Tsirelson's bound for a Bell operator with 4 + 3 observables

Hermitian operators Aᵢ on one system and Bⱼ on another all square to 1. Let E₀ be the least mean of H over all such operators and all states. Does the bound for numbers ±1 still hold?
  (a) H = A₁(B₁ + 2B₂) + A₂(2B₁ + 2B₂ − 3B₃) + A₃(2B₁ − B₃) + A₄(2B₁ + 3B₃)
  (b) H = A₁(2B₁ + 2B₂) + A₂(2B₁ + 2B₂ + B₃) + A₃(3B₁ − 2B₃) + A₄(3B₁ + 2B₃)
  (c) H = A₁(B₁ + B₂) + A₂(B₁ − B₂ + B₃) + A₃(B₁ + B₃) + A₄(B₁ + B₃)
  (d) H = A₁(2B₁ + 2B₂) + A₂(2B₁ − 2B₂ − 2B₃) + A₃(2B₁ + B₃) + A₄(B₁ − B₃)

Bounds are rounded outwards (lower ones down, upper ones up). Percentages come from the rounded numbers as printed.

(a) Write H = Σ AᵢCᵢ. With numbers ±1, the best A's give −Σ|Cᵢ|, and B₁ = 1 loses nothing. The signs of the B's give Σ|Cᵢ| = 10 for +++, 14 for ++−, 10 for +−+, 8 for +−−. So classically H ≥ −14.

For operators, with braces for anticommutators,
  C₁² = 5 + 2{B₁, B₂}
  C₂² = 17 + 4{B₁, B₂} − 6{B₁, B₃} − 6{B₂, B₃}
  C₃² = 5 − 2{B₁, B₃}
  C₄² = 13 + 6{B₁, B₃}
Weights are chosen roughly in proportion to 1/√⟨Cᵢ²⟩ at a numerical minimum of ⟨H⟩. The anticommutators cancel or fit into squares: W = 4C₁² + 2C₂² + 5C₃² + 5C₄² = 144 + 16{B₁, B₂} + 8{B₁, B₃} − 12{B₂, B₃} = 185 − [(2/3)(−4B₁ + 6B₂ + 3B₃)² + (1/3)B₁²] ≤ 185. As ⟨AᵢCᵢ⟩² ≤ ⟨Cᵢ²⟩, Cauchy–Schwarz gives ⟨H⟩² ≤ (1/4 + 1/2 + 1/5 + 1/5)·185 = 851/4, and E₀ ≥ −√851/2 ≥ −14.5860.

In a singlet, spin components along unit vectors a and b have the mean product −a·b, so an Aᵢ along Cᵢ gives minus its length. With Pauli matrices Z and X, take B₁ = Z, B₂ = (12/13)Z + (5/13)X, B₃ = −(3/5)Z − (4/5)X. Then
  C₁ = (37/13)Z + (10/13)X, of length √1469/13
  C₂ = (367/65)Z + (206/65)X, of length √7085/13
  C₃ = (13/5)Z + (4/5)X, of length √185/5
  C₄ = (1/5)Z − (12/5)X, of length √145/5
and ⟨H⟩ ≤ −14.5516, which breaks the classical bound.

Hence −14.5860 ≤ E₀ ≤ −14.5516, a gap of 6.2% of the trial state's violation of the classical bound (14.5516 − 14 = 0.5516).

(b) The signs of the B's give Σ|Cᵢ| = 15 for +++, 13 for ++−, 7 for +−+, 7 for +−−. So classically H ≥ −15.

For operators,
  C₁² = 8 + 4{B₁, B₂}
  C₂² = 9 + 4{B₁, B₂} + 2{B₁, B₃} + 2{B₂, B₃}
  C₃² = 13 − 6{B₁, B₃}
  C₄² = 13 + 6{B₁, B₃}
Then W = 3C₁² + 3C₂² + 5C₃² + 3C₄² = 155 + 24{B₁, B₂} − 6{B₁, B₃} + 6{B₂, B₃} = 205 − [2(3B₁ − 3B₂ + B₃)² + 6(B₁ − B₂)²] ≤ 205. So ⟨H⟩² ≤ (1/3 + 1/3 + 1/5 + 1/3)·205 = 246, and E₀ ≥ −√246 ≥ −15.6844.

Take B₁ = Z, B₂ = Z, B₃ = (1/2)Z + (√3/2)X. Then
  C₁ = 4Z, of length 4
  C₂ = (9/2)Z + (√3/2)X, of length √21
  C₃ = 2Z − √3 X, of length √7
  C₄ = 4Z + √3 X, of length √19
and ⟨H⟩ = −4 − √7 − √19 − √21 ≤ −15.5872, which breaks the classical bound.

Hence −15.6844 ≤ E₀ ≤ −15.5872, a gap of 17% of the trial state's violation of the classical bound (15.5872 − 15 = 0.5872).

(c) The signs of the B's give Σ|Cᵢ| = 7 for +++, 3 for ++−, 7 for +−+, 1 for +−−. So classically H ≥ −7.

For operators,
  C₁² = 2 + {B₁, B₂}
  C₂² = 3 − {B₁, B₂} + {B₁, B₃} − {B₂, B₃}
  C₃² = 2 + {B₁, B₃}
  C₄² = 2 + {B₁, B₃}
Then W = 6C₁² + 3C₂² + 4C₃² + 4C₄² = 37 + 3{B₁, B₂} + 11{B₁, B₃} − 3{B₂, B₃} = 60 − [(−3B₁ + B₂ + 3B₃)² + 2(B₁ − B₃)²] ≤ 60. So ⟨H⟩² ≤ (1/6 + 1/3 + 1/4 + 1/4)·60 = 60, and E₀ ≥ −2√15 ≥ −7.7460.

Take B₁ = Z, B₂ = X, B₃ = (12/13)Z − (5/13)X. Then
  C₁ = Z + X, of length √2
  C₂ = (25/13)Z − (18/13)X, of length √949/13
  C₃ = (25/13)Z − (5/13)X, of length 5√26/13
  C₄ = (25/13)Z − (5/13)X, of length 5√26/13
and ⟨H⟩ ≤ −7.7062, which breaks the classical bound.

Hence −7.7460 ≤ E₀ ≤ −7.7062, a gap of 5.6% of the trial state's violation of the classical bound (7.7062 − 7 = 0.7062).

(d) The signs of the B's give Σ|Cᵢ| = 9 for +++, 9 for ++−, 5 for +−+, 9 for +−−. So classically H ≥ −9.

For operators,
  C₁² = 8 + 4{B₁, B₂}
  C₂² = 12 − 4{B₁, B₂} − 4{B₁, B₃} + 4{B₂, B₃}
  C₃² = 5 + 2{B₁, B₃}
  C₄² = 2 − {B₁, B₃}
Then W = 3C₁² + 2C₂² + 5C₃² + 6C₄² = 85 + 4{B₁, B₂} − 4{B₁, B₃} + 8{B₂, B₃} = 103 − [2(B₁ − 2B₂ + 2B₃)²] ≤ 103. So ⟨H⟩² ≤ (1/3 + 1/2 + 1/5 + 1/6)·103 = 618/5, and E₀ ≥ −11.1176.

Take B₁ = Z, B₂ = X, B₃ = −(5/13)Z + (12/13)X. Then
  C₁ = 2Z + 2X, of length 2√2
  C₂ = (36/13)Z − (50/13)X, of length 2√949/13
  C₃ = (21/13)Z + (12/13)X, of length 3√65/13
  C₄ = (18/13)Z − (12/13)X, of length 6√13/13
and ⟨H⟩ ≤ −11.0924, which breaks the classical bound.

Hence −11.1176 ≤ E₀ ≤ −11.0924, a gap of 1.2% of the trial state's violation of the classical bound (11.0924 − 9 = 2.0924).